Projector identities for a valence-bond solid on a graph of six sites and six bonds

H is a sum over bonds i–j of polynomials in x = Sᵢ·Sⱼ (ħ = 1). Enclose its lowest eigenvalue E₀ for
  (a) spins 1, 1, 1, 2, 1, 1, with x² + 2x on 1–2, 1–3, 3–5; x² + 4x on 2–4, 4–5; x on 4–6
  (b) spins 1, 1, 1, 2, 1, 1, with x² + 2x on 1–2, 1–3, 3–5; x² + 3x on 2–4, 4–5; x on 4–6

(a) On a bond of total spin S, x = [S(S+1) − sᵢ(sᵢ+1) − sⱼ(sⱼ+1)]/2, which gives each term's whole spectrum:
bonds | S | x | term
1–2, 1–3, 3–5 | 0, 1, 2 | −2, −1, 1 | 0, −1, 3
2–4, 4–5 | 1, 2, 3 | −3, −1, 2 | −3, −3, 12
4–6 | 1, 2, 3 | −3, −1, 2 | −3, −1, 2
The least values give E₀ ≥ 3·(−1) + 2·(−3) − 3 = −12.

Following Affleck, Kennedy, Lieb and Tasaki, split each spin s into 2s spins ½, put m singlets on each bond, and symmetrize each site. A bond then has S ≤ sᵢ + sⱼ − m. Expanding this state in coherent states shows that its ⟨x⟩ is (sᵢ + 1)(sⱼ + 1) times the mean of Ωᵢ·Ωⱼ for unit vectors with the weight Π(1 − Ωᵢ·Ωⱼ)ᵐ. On a bond in no loop, that mean is −m/(m + 2). On a loop of L single bonds it is (u + uᴸ⁻¹)/(1 + 3uᴸ), with u = −1/3. In the valence-bond state,
  1–2, 1–3, 3–5: m = 1 and S ≤ 1, so (x + 2)(x + 1) = x² + 3x + 2 vanishes and the term is −2 − x, with ⟨x⟩ = 2·2·(−13/40) = −13/10
  2–4, 4–5: m = 1 and S ≤ 2, so (x + 3)(x + 1) = x² + 4x + 3 vanishes and the term is −3
  4–6: m = 2 and S ≤ 1, so x = −3 and the term is −3
This gives ⟨H⟩ = 3·(−7/10) + 2·(−3) − 3 = −111/10 = −11.1.

Hence −12 ≤ E₀ ≤ −11.1, a gap of 10% of the combined range of the leftover multiples of x (9). Numerically (uncertified) E₀ ≈ −11.1602, so the lower bound has 93% of the slack.

(b) The spectra are
bonds | S | x | term
1–2, 1–3, 3–5 | 0, 1, 2 | −2, −1, 1 | 0, −1, 3
2–4, 4–5 | 1, 2, 3 | −3, −1, 2 | 0, −2, 10
4–6 | 1, 2, 3 | −3, −1, 2 | −3, −1, 2
The least values give E₀ ≥ 3·(−1) + 2·(−2) − 3 = −10.

In the valence-bond state,
  1–2, 1–3, 3–5: m = 1 and S ≤ 1, so (x + 2)(x + 1) = x² + 3x + 2 vanishes and the term is −2 − x, with ⟨x⟩ = 2·2·(−13/40) = −13/10
  2–4, 4–5: m = 1 and S ≤ 2, so (x + 3)(x + 1) = x² + 4x + 3 vanishes and the term is −3 − x, with ⟨x⟩ = 2·3·(−13/40) = −39/20
  4–6: m = 2 and S ≤ 1, so x = −3 and the term is −3
This gives ⟨H⟩ = 3·(−7/10) + 2·(−21/20) − 3 = −36/5 = −7.2.

Hence −10 ≤ E₀ ≤ −7.2, a gap of 15% of the combined range of the leftover multiples of x (19). Numerically E₀ ≈ −7.4190, so the lower bound has 92% of the slack.